Delsarte–Yudin bounds for 79 particles on the sphere S² with the dome-shaped repulsion max(0, 1 − (r/1.1)²)²

N = 79 classical particles lie on the unit sphere in ℝ³, and r is the chord between two. The energy E sums max(0, 1 − (r/1.1)²)² over all 3081 pairs, and E₀ is its minimum. Particles may coincide.

Bounds are rounded outwards (lower ones down, upper ones up). Gaps and the slack on the trial come from the printed bounds, and shares of the slack are rounded so that they add up.

Write max(0, 1 − (r/1.1)²)² as f(t), with t = x·y = 1 − r²/2. The zonal polynomials of S² are P₁ = t, P₂ = (3t² − 1)/2, P₃ = (5t³ − 3t)/2, P₄ = (35t⁴ − 30t² + 3)/8, P₅ = (63t⁵ − 70t³ + 15t)/8, … By the addition theorem, each structure factor S_k = 1 + (2/79) Σ_pairs P_k(t) is a sum of squares. For h = Σ c_k P_k,
E = 3120.5 c₀ − 39.5 h(1) + Σ_pairs (f − h) + 39.5 Σ_(k≥1) c_k S_k,
so E₀ ≥ 3120.5 c₀ − 39.5 h(1) if h ≤ f and c₁, c₂, … ≥ 0. Numerically f = 0.101 + 0.257 P₁ + 0.303 P₂ + 0.240 P₃ + 0.122 P₄ + 0.0190 P₅ − 0.0282 P₆ − 0.0245 P₇ − 0.00154 P₈ + … The negative P₆ term rules out h = f.

Linear programs find h, and interval arithmetic proves h ≤ f. The dual optimum (uncertified) gives a particle w partners at each contact point t, and its first negative S_k shows the least degree worth trying next. Up to degree 2 nothing beats h = 0 noticeably.
degree | t (w) with w ≥ 0.01 | f(t) | lower bound | next S_k ≤ −0.002 (k ≤ 30) | seconds
3 | −0.583 (39), 0.556 (39) | 0, 0.071 | 109 | S₄ = −29 | 0.04
4 | −1 (7.7), −0.376 (36), 0.532 (30.4), 1 (4) | 0, 0, 0.051, 1 | 219.1 | S₅ = −13 | 0.05
5 | −0.935 (9.4), −0.389 (31.7), 0.47 (31.6), 1 (5.3) | 0, 0, 0.015, 1 | 228.95 | S₈ = −9.9 | 0.05
8 | −1 (5.4), −0.741 (6.4), −0.377 (29.1), 0.466 (31.7), 1 (5.4) | 0, 0, 0, 0.014, 1 | 229.43 | S₉ = −5.7 | 0.08
11 | −0.986 (6.9), −0.485 (23.7), −0.285 (10), 0.461 (31.9), 1 (5.4) | 0, 0, 0, 0.012, 1 | 229.87 | S₁₄ = −0.60 | 0.07
15 | −1 (1.9), −0.98 (5.1), −0.483 (24.1), −0.28 (9.6), 0.461 (31.9), 1 (5.4) | 0, 0, 0, 0, 0.012, 1 | 229.88 | S₂₀ = −0.42 | 0.08
30 | −1 (2.2), −0.979 (4.7), −0.482 (24.3), −0.278 (9.4), 0.461 (31.9), 1 (5.4) | 0, 0, 0, 0, 0.012, 1 | 229.88 | – | 0.1

The best of 300 descents puts the particles on 12 sites, to within r = 0.02: 7 sites holding 7 and 5 sites holding 6. Between sites t runs from −1 to 0.459. Its S_k start 0.072, 0.011, 0.018, 0.016, 0.17, 35, 0.011, 0.010. Its verified energy gives 229.88 ≤ E₀ ≤ 231.58. Random positions average 310.67, so the correlation energy (the amount that the upper bound saves) is 79.09. Relative to the correlation energy, the gap is 155% at degree 3, 16% at 4, 3.3% at 5, 2.7% at 8, 2.2% at 11, 2.1% at 15 and 2.1% at 30.

A short certificate is exactly
h = 0.0863 + 0.2278 P₁ + 0.2808 P₂ + 0.2329 P₃ + 0.1269 P₄ + 0.0353 P₅ + 0.0059 P₈ + 0.004 P₉,
with h ≤ f proved on 18 subintervals. It has h(1) = 0.9999 against f(1) = 1, so E₀ ≥ 229.80. Its slack on the trial is 1.78. From unrounded values, the S_k supply 71.3% of that, including S₁ (36.5%), S₂ (6.6%), S₃ (9.3%), S₄ (4.4%) and S₅ (13.6%). The table shares out the rest, assigning the trial's pairs to the nearest local minimum of f − h.
t | P₁, P₂, P₃, P₄, P₅, P₈, P₉ | f | h | pairs | share of slack
−0.986 | −0.986, 0.958, −0.917, 0.864, −0.8, 0.555, −0.461 | 0 | −0.00003 | 259 | 1.4%
−0.494 | −0.494, −0.134, 0.44, −0.28, −0.103, −0.09, 0.272 | 0 | −0.00002 | 1298 | 3.0%
−0.287 | −0.287, −0.376, 0.371, 0.096, −0.347, −0.22, −0.096 | 0 | −0.00005 | 0 | 0%
0.461 | 0.461, −0.181, −0.447, −0.224, 0.171, −0.172, −0.271 | 0.01190 | 0.01189 | 1302 | 23.1%
1 | 1, 1, 1, 1, 1, 1, 1 | 1.00000 | 0.99990 | 222 | 1.2%

The same h gives E₀ ≥ 0.04315N² − 0.49995N for every N.
N | lower | trial's sites × occupancy | upper
77 | 217.34 | 5×7 + 7×6 | 219.13
78 | 223.52 | 6×7 + 6×6 | 225.36
79 | 229.80 | 7×7 + 5×6 | 231.58
80 | 236.16 | 8×7 + 4×6 | 237.84
81 | 242.61 | 9×7 + 3×6 | 244.11

Must particles come close? If all pairs have r ≥ r₀, h ≤ f is only needed there, and degree 30 gives E ≥ 229.95 for r₀ = 0.02, E ≥ 230.33 for r₀ = 0.05 and E ≥ 235.03 for r₀ = 0.1. The last exceeds the upper bound, so every ground state has a pair with r < 0.1.